The transverse-field Ising model on a pair of 7-rings joined by one bond, at Γ = 1.5

With Pauli matrices on 14 sites, H = C − Γ Σ Xᵢ and C = Σ J ZᵢZⱼ over 15 bonds:
J = 2 on 3–4, 9–10, 13–14
J = 1 on 2–3, 8–9, 8–14, 10–11, 12–13
J = −1 on 1–2, 1–7, 1–8, 4–5, 5–6, 6–7, 11–12
Bound the lowest energy E₀.

Bounds are rounded outwards (lower ones down, upper ones up), and the values g(b) are rounded down before they are summed. Errors come from the printed bounds.

C is least, −18, in 2 configurations, such as {1,2,4…8,10,13} down. So −18 − 14×1.5 = −39 ≤ E₀ ≤ −21, the energy with every X = 1. Give each site half of its bonds' energy, of size at most ½Σ|J|. Xᵢ anticommutes with that, so E₀ ≥ −6×√(1.5² + 1²) − 8×√(1.5² + 1.5²) ≥ −27.788.

No off-diagonal element is positive, so E₀ ≥ min Hψ/ψ over configurations, for any ψ > 0 (Barta). Take ψ = r^(C/2) with r = 0.736. If flipping site i raises C by 2bᵢ, then Hψ/ψ = Σ g(bᵢ) with g(b) = −b/2 − 1.5×0.736ᵇ, which is at least −2.099 at b = 3, −1.813 at 2, −1.604 at 1, −1.5 at 0, −1.539 at −1, −1.77 at −2, −2.263 at −3. The worst configuration at each value of C:
C | configurations | down spins of the worst | Hψ/ψ
−18 | 2 | {1,2,4…8,10,13} | 8g(3) + 6g(2) ≥ −27.67
−16 | 2 | {3,8,10,13} | 6g(3) + 6g(2) + 2g(1) ≥ −26.68
−14 | 50 | {1,2,4,5,7,8,10,13} | 8g(3) + 3g(2) + 2g(0) + g(−2) ≥ −27.001
−12 | 82 | {1,2,4…8,10} | 6g(3) + 5g(2) + g(0) + g(−1) + g(−3) ≥ −26.961
−10 | 374 | {1,2,4,6,8,10,13} | 6g(3) + 3g(2) + 2g(1) + 3g(−2) ≥ −26.551
−8 | 842 | {1,2,3,4,6,7,8,10,13} | 6g(3) + 3g(2) + 2g(0) + g(−2) + 2g(−3) ≥ −27.329
−6 | 1122 | {1,2,4,5,6,7,10} | 3g(3) + 5g(2) + 2g(1) + g(0) + 3g(−3) ≥ −26.859
−4 | 2010 | {1,2,3,4,6,8,10,13} | 5g(3) + 2g(2) + g(1) + g(0) + 3g(−2) + 2g(−3) ≥ −27.061
−2 | 2538 | {3} | 3g(3) + 4g(2) + 2g(0) + g(−1) + 4g(−3) ≥ −27.14
0 | 2310 | {1,2,4,5,6,7} | 2g(3) + 4g(2) + g(1) + 2g(0) + 5g(−3) ≥ −27.369
2 | 2566 | {1,3,6,10} | 3g(3) + g(2) + g(1) + 3g(0) + 2g(−2) + 4g(−3) ≥ −26.806
4 | 2038 | {1,3} | 2g(3) + 2g(2) + 4g(0) + 6g(−3) ≥ −27.402
6 | 1122 | {1,2,5,6,7} | 3g(2) + g(1) + 3g(0) + g(−1) + 6g(−3) ≥ −26.66
8 | 814 | {1,3,6} | 2g(3) + 4g(0) + 2g(−2) + 6g(−3) ≥ −27.316
10 | 358 | {1} | 2g(2) + 3g(0) + g(−1) + g(−2) + 7g(−3) ≥ −27.276
12 | 94 | {1,4,6} | 2g(1) + 2g(0) + 4g(−2) + 6g(−3) ≥ −26.866
14 | 60 | {1,5} | 4g(0) + 2g(−2) + 8g(−3) ≥ −27.644
So Barta's bound is E₀ ≥ −27.67.

The eigenvector certifies −25.21238 ≤ E₀ ≤ −25.21237. It has mean X ≈ 0.76, and weight ≈ 0.077 on the 2 minima of C. Optimized Barta and Rayleigh bounds, with sizes counted after symmetry, and errors from that upper end relative to the 4.21237 that it gains below −21:
  log ψ ∝ C (1 parameter): −27.656 (58%) and −24.924 (6.8%)
  a weight per bond (12 parameters): −27.381 (51%) and −24.939 (6.5%)
  + ZᵢZⱼ at distance 2 (26 parameters, 0.7 s): −26.075 (20%) and −25.149 (1.5%)
  + all ZᵢZⱼ (61 parameters, 2 s): −25.618 (9.6%) and −25.201 (0.27%)
  + any function of each bᵢ (63 parameters, 3 s): −25.565 (8.4%) and −25.2025 (0.23%)
Minimizing ⟨H⟩ subject only to ⟨O†O⟩ ≥ 0 needs no enumeration. It gives −25.675 (11%; 194 moments) with O spanned by 1 and single Paulis, −25.675 (11%; 370 moments) with bond ZZ too and −25.279 (1.6%; 2069 moments, 3 s) with all bond strings.

The two simple lower bounds at other fields, each retuned:
Γ | anticommutation ≥ | r | Barta ≥ | E₀ ≤
0.25 | −18.36 | 0.415 | −18.41 | −18.17
1 | −22.91 | 0.657 | −22.86 | −20.95
3 | −45.81 | 0.8485 | −45.63 | −44.01
10 | −141.20 | 0.9511 | −141.11 | −140.60